Shifting the density of five strictly correlated dipoles on 10 sites of a triangular lattice

A finite lattice model has five dipoles, at most one per site. Along two unit vectors at 60°, the sites are A (1,0), B (2,0), C (0,1), D (1,1), E (6,0), F (8,0), G (6,1), H (7,1), J (9,1), K (8,2):

   A B       E   F
  C D         G H   J
                   K

The dipolar pair energy 400/r³ is rounded to w = 400, 77, 50, 22, 15, 10, 9, 6, 4, 3, 2, 2, 1, 1, 1, 1, 1, 1, 1, 1 at squared distances r² = 1, 3, 4, 7, 9, 12, 13, 16, 21, 25, 31, 36, 43, 49, 52, 57, 64, 67, 73, 81. For 0 ≤ x ≤ 0.7 the mean occupations are ρ = A 0.6, B x, C 1 − x, D 0.7 − x, E 0.25 + x, F 1 − x, G 0.7, H 0.4, J 0.05 + x, K 0.3. A plan is a mixture of configurations (lists of occupied sites) with these means, and V(x) is the least mean repulsion of any plan.

The pair energies are
    B   C   D E  F   G   H  J   K
A 400 400 400 3  1   2   1  1   1
B      77 400 6  2   4   2  1   1
C         400 2  1   2   1  1   1
D             4  1   3   2  1   1
E               50 400  77  9  10
F                   77 400 77  50
G                      400 15  22
H                          50  77
J                             400

Lower bounds. For a potential u on the sites, let c be the least of repulsion minus summed u over the 252 configurations. Averaging over a plan gives V(x) ≥ c + Σ u_i ρ_i(x), a line of slope u_B + u_E + u_J − u_C − u_D − u_F. Each u below is optimal at the stated x, and a configuration that attains c is in brackets.
1. At x = 0, u = (729, 408, 729, 731, 60, 432, 409, 729, 20, 0) has c = 1287 − 3030 = −1743 (ACDFG) and Σuρ = 2704 − 1404x, so V ≥ 961 − 1404x.
2. At x = 0.7, u = (324, 330, 0, 326, 412, 124, 738, 447, 370, 351) has c = 841 − 2174 = −1333 (ABEGJ) and Σuρ = 1468.8 + 662x, so V ≥ 135.8 + 662x.
3. Lines 1 and 2 cross at x ≈ 0.40, where u = (323, 4, 322, 325, 383, 410, 710, 708, 19, 0) has c = 938 − 2148 = −1210 (ACEFG) and Σuρ = 2030.2 − 651x, so V ≥ 820.2 − 651x.
4. Lines 1 and 3 cross at x ≈ 0.19, where u = (729, 409, 729, 731, 382, 411, 710, 708, 20, 0) has c = 1287 − 3310 = −2023 (ACDFG) and Σuρ = 2965.8 − 1060x, so V ≥ 942.8 − 1060x.
5. Lines 2 and 3 cross at x ≈ 0.52, where u = (645, 327, 322, 325, 383, 122, 710, 419, 19, 0) has c = 560 − 1804 = −1244 (ABFGK) and Σuρ = 1819.8 − 40x, so V ≥ 575.8 − 40x.
6. Lines 1 and 4 cross at x ≈ 0.05, where u = (729, 409, 729, 731, 382, 432, 731, 729, 20, 0) has c = 1287 − 3352 = −2065 (ACDFG) and Σuρ = 3009.9 − 1081x, so V ≥ 944.9 − 1081x.
7. Lines 3 and 4 cross at x ≈ 0.30, where u = (728, 409, 728, 730, 382, 411, 709, 707, 20, 0) has c = 938 − 2958 = −2020 (ACEFG) and Σuρ = 2962.4 − 1058x, so V ≥ 942.4 − 1058x.
8. Lines 2 and 5 cross at x ≈ 0.63, where u = (324, 329, 0, 326, 386, 123, 712, 421, 20, 1) has c = 841 − 1771 = −930 (ABEGJ) and Σuρ = 1310.2 + 286x, so V ≥ 380.2 + 286x.
9. Lines 1 and 6 cross at x ≈ 0.05, where u = (729, 409, 729, 731, 61, 432, 410, 729, 20, 0) has c = 1287 − 3031 = −1744 (ACDFG) and Σuρ = 2704.95 − 1402x, so V ≥ 960.95 − 1402x.
10. Lines 3 and 7 cross at x ≈ 0.30, where u = (324, 5, 324, 326, 382, 411, 709, 707, 20, 0) has c = 938 − 2150 = −1212 (ACEFG) and Σuρ = 2033.2 − 654x, so V ≥ 821.2 − 654x.
11. Lines 5 and 8 cross at x = 0.6, where u = (324, 328, 0, 325, 384, 122, 710, 419, 19, 0) has c = 841 − 1765 = −924 (ABEGJ) and Σuρ = 1305.45 + 284x, so V ≥ 381.45 + 284x.
12. Lines 3 and 10 cross at x ≈ 0.33, where u = (324, 6, 323, 326, 383, 412, 710, 708, 20, 0) has c = 938 − 2152 = −1214 (ACEFG) and Σuρ = 2034.55 − 652x, so V ≥ 820.55 − 652x.
13. Lines 5 and 11 cross at x ≈ 0.60, where u = (646, 328, 322, 325, 384, 122, 710, 419, 19, 0) has c = 841 − 2087 = −1246 (ABEGJ) and Σuρ = 1820.65 − 38x, so V ≥ 574.65 − 38x.

Upper bounds. At both ends, and wherever the highest line changes, a plan attains it:
x = 0: 0.3 CDFGK + 0.25 ACDFG + 0.2 ACEFH + 0.1 ACFGH + 0.05 ACDFH + 0.05 CDEFH + 0.05 CDFGJ costs 0.3·558 + 0.25·1287 + 0.2·936 + 0.1·1285 + 0.05·1607 + 0.05·938 + 0.05·578 = 961.
Lines 1 and 9, x = 0.05/2 = 0.025: 0.275 CDFGK + 0.25 ACDFG + 0.225 ACEFH + 0.075 ACFGH + 0.05 CDEFH + 0.05 CDFGJ + 0.025 ACGHJ + 0.025 ADFGK + 0.025 BCDFH costs 0.275·558 + 0.25·1287 + 0.225·936 + 0.075·1285 + 0.05·938 + 0.05·578 + 0.025·873 + 0.025·558 + 0.025·1286 = 925.9.
Lines 9 and 6, x = 16.05/321 = 0.05: 0.25 ACDFG + 0.25 ACEFH + 0.25 CDFGK + 0.05 ACFGH + 0.05 ADFGK + 0.05 BCGHJ + 0.05 CDEFH + 0.05 CDFGJ costs 0.25·1287 + 0.25·936 + 0.25·558 + 0.05·1285 + 0.05·558 + 0.05·553 + 0.05·938 + 0.05·578 = 890.85.
Lines 6 and 4, x = 2.1/21 = 0.1: 0.25 ACEFH + 0.2 ACDFG + 0.2 CDFGK + 0.1 ADFGK + 0.1 BCGHJ + 0.05 ACEFG + 0.05 CDEFH + 0.05 CDFGJ costs 0.25·936 + 0.2·1287 + 0.2·558 + 0.1·558 + 0.1·553 + 0.05·938 + 0.05·938 + 0.05·578 = 836.8.
Lines 4 and 7, x = 0.4/2 = 0.2: 0.2 ADFGK + 0.15 ACEFG + 0.15 ACEFH + 0.1 ACEHJ + 0.1 BCDFG + 0.1 BCGHJ + 0.1 CDFGK + 0.05 CDEFH + 0.05 CDFGJ costs 0.2·558 + 0.15·938 + 0.15·936 + 0.1·545 + 0.1·967 + 0.1·553 + 0.1·558 + 0.05·938 + 0.05·578 = 730.8.
Lines 7 and 10, x = 121.2/404 = 0.3: 0.3 ADFGK + 0.25 ACEFG + 0.15 BCEHJ + 0.1 BCGHJ + 0.1 CDEFH + 0.05 ACEHJ + 0.05 BCFGJ costs 0.3·558 + 0.25·938 + 0.15·226 + 0.1·553 + 0.1·938 + 0.05·545 + 0.05·257 = 625.
Lines 10 and 12, x = 0.65/2 = 0.325: 0.3 ADFGK + 0.25 ACEFG + 0.225 BCEHJ + 0.1 BCGHJ + 0.05 CDEFH + 0.025 ACEFH + 0.025 ADFGJ + 0.025 CEFGJ costs 0.3·558 + 0.25·938 + 0.225·226 + 0.1·553 + 0.05·938 + 0.025·936 + 0.025·578 + 0.025·634 = 608.65.
Lines 12 and 3, x = 0.35: 0.3 ADFGK + 0.25 ACEFG + 0.25 BCEHJ + 0.1 BCGHJ + 0.05 AEFGJ + 0.05 CDEFH costs 0.3·558 + 0.25·938 + 0.25·226 + 0.1·553 + 0.05·635 + 0.05·938 = 592.35.
Lines 3 and 5, x = 244.4/611 = 0.4: 0.3 BCEHJ + 0.25 ADFGK + 0.2 ACEFG + 0.1 BCGHJ + 0.05 ADEFG + 0.05 AEFGJ + 0.05 AEFGK costs 0.3·226 + 0.25·558 + 0.2·938 + 0.1·553 + 0.05·941 + 0.05·635 + 0.05·616 = 559.8.
Lines 5 and 13, x = 1.15/2 = 0.575: 0.3 BCEHJ + 0.225 AEFGK + 0.1 ABGHJ + 0.1 BCEGJ + 0.075 ABFGK + 0.075 ADEFG + 0.05 ADEGJ + 0.05 AEFGJ + 0.025 ACEGJ costs 0.3·226 + 0.225·616 + 0.1·876 + 0.1·517 + 0.075·560 + 0.075·941 + 0.05·838 + 0.05·635 + 0.025·835 = 552.8.
Lines 13 and 11, x = 193.2/322 = 0.6: 0.3 BCEHJ + 0.25 AEFGK + 0.1 ABGHJ + 0.1 BCEGJ + 0.05 ABEGJ + 0.05 ABFGK + 0.05 ADEFG + 0.05 ADEGJ + 0.05 AEFGJ costs 0.3·226 + 0.25·616 + 0.1·876 + 0.1·517 + 0.05·841 + 0.05·560 + 0.05·941 + 0.05·838 + 0.05·635 = 551.85.
Lines 11 and 8, x = 1.25/2 = 0.625: 0.3 BCEHJ + 0.275 AEFGK + 0.125 ABEGJ + 0.1 ABGHJ + 0.075 BCEGJ + 0.05 AEFGJ + 0.025 ADEFG + 0.025 ADEGJ + 0.025 BDFGK costs 0.3·226 + 0.275·616 + 0.125·841 + 0.1·876 + 0.075·517 + 0.05·635 + 0.025·941 + 0.025·838 + 0.025·561 = 558.95.
Lines 8 and 2, x = 244.4/376 = 0.65: 0.3 AEFGK + 0.3 BCEHJ + 0.2 ABEGJ + 0.05 ABGHJ + 0.05 AEFGJ + 0.05 BCEGJ + 0.05 BDGHJ costs 0.3·616 + 0.3·226 + 0.2·841 + 0.05·876 + 0.05·635 + 0.05·517 + 0.05·878 = 566.1.
x = 0.7: 0.3 BCEHJ + 0.25 ABEGJ + 0.2 AEFGK + 0.05 ABGHJ + 0.05 AEFGJ + 0.05 AEGHJ + 0.05 BEFGK + 0.05 BEGJK costs 0.3·226 + 0.25·841 + 0.2·616 + 0.05·876 + 0.05·635 + 0.05·958 + 0.05·622 + 0.05·868 = 599.2.
Mixing neighbouring plans attains it in between, so V is exact throughout. Its greatest sag below its end-to-end chord is 194.46, and relative to that the largest gap was 82% with 2 lines, 38% with 3 or 4, 4.5% with 5 to 7, 0.051% with 8 or 9 and 0.026% with 10 to 12.

At a kink two potentials are optimal, so their difference stops a combination of counts n from fluctuating:
x | slope | in every optimal plan
0.025 | −1404 → −1402 | n(BEG) = 1
0.05 | −1402 → −1081 | n(EG) = 1
0.1 | −1081 → −1060 | n(FGH) = 2
0.2 | −1060 → −1058 | n(BEFJK) = 2
0.3 | −1058 → −654 | n(ABCD) = 2
0.325 | −654 → −652 | 2n(C) + n(ADJK) = 3
0.35 | −652 → −651 | n(EGHK) − n(BF) = 1
0.4 | −651 → −40 | 323n(B) + 322n(A) − 288n(F) − 289n(H) = 34, and also n(AB) = 1
0.575 | −40 → −38 | n(ABE) = 2
0.6 | −38 → 284 | n(AC) = 1
0.625 | 284 → 286 | n(EGH) − n(AC) = 1
0.65 | 286 → 662 | 350n(JK) + 26n(EGH) + n(BF) = 403, and also n(JK) = 1
For any bias b between −651 and −40, V(x) − bx is least at x = 0.4.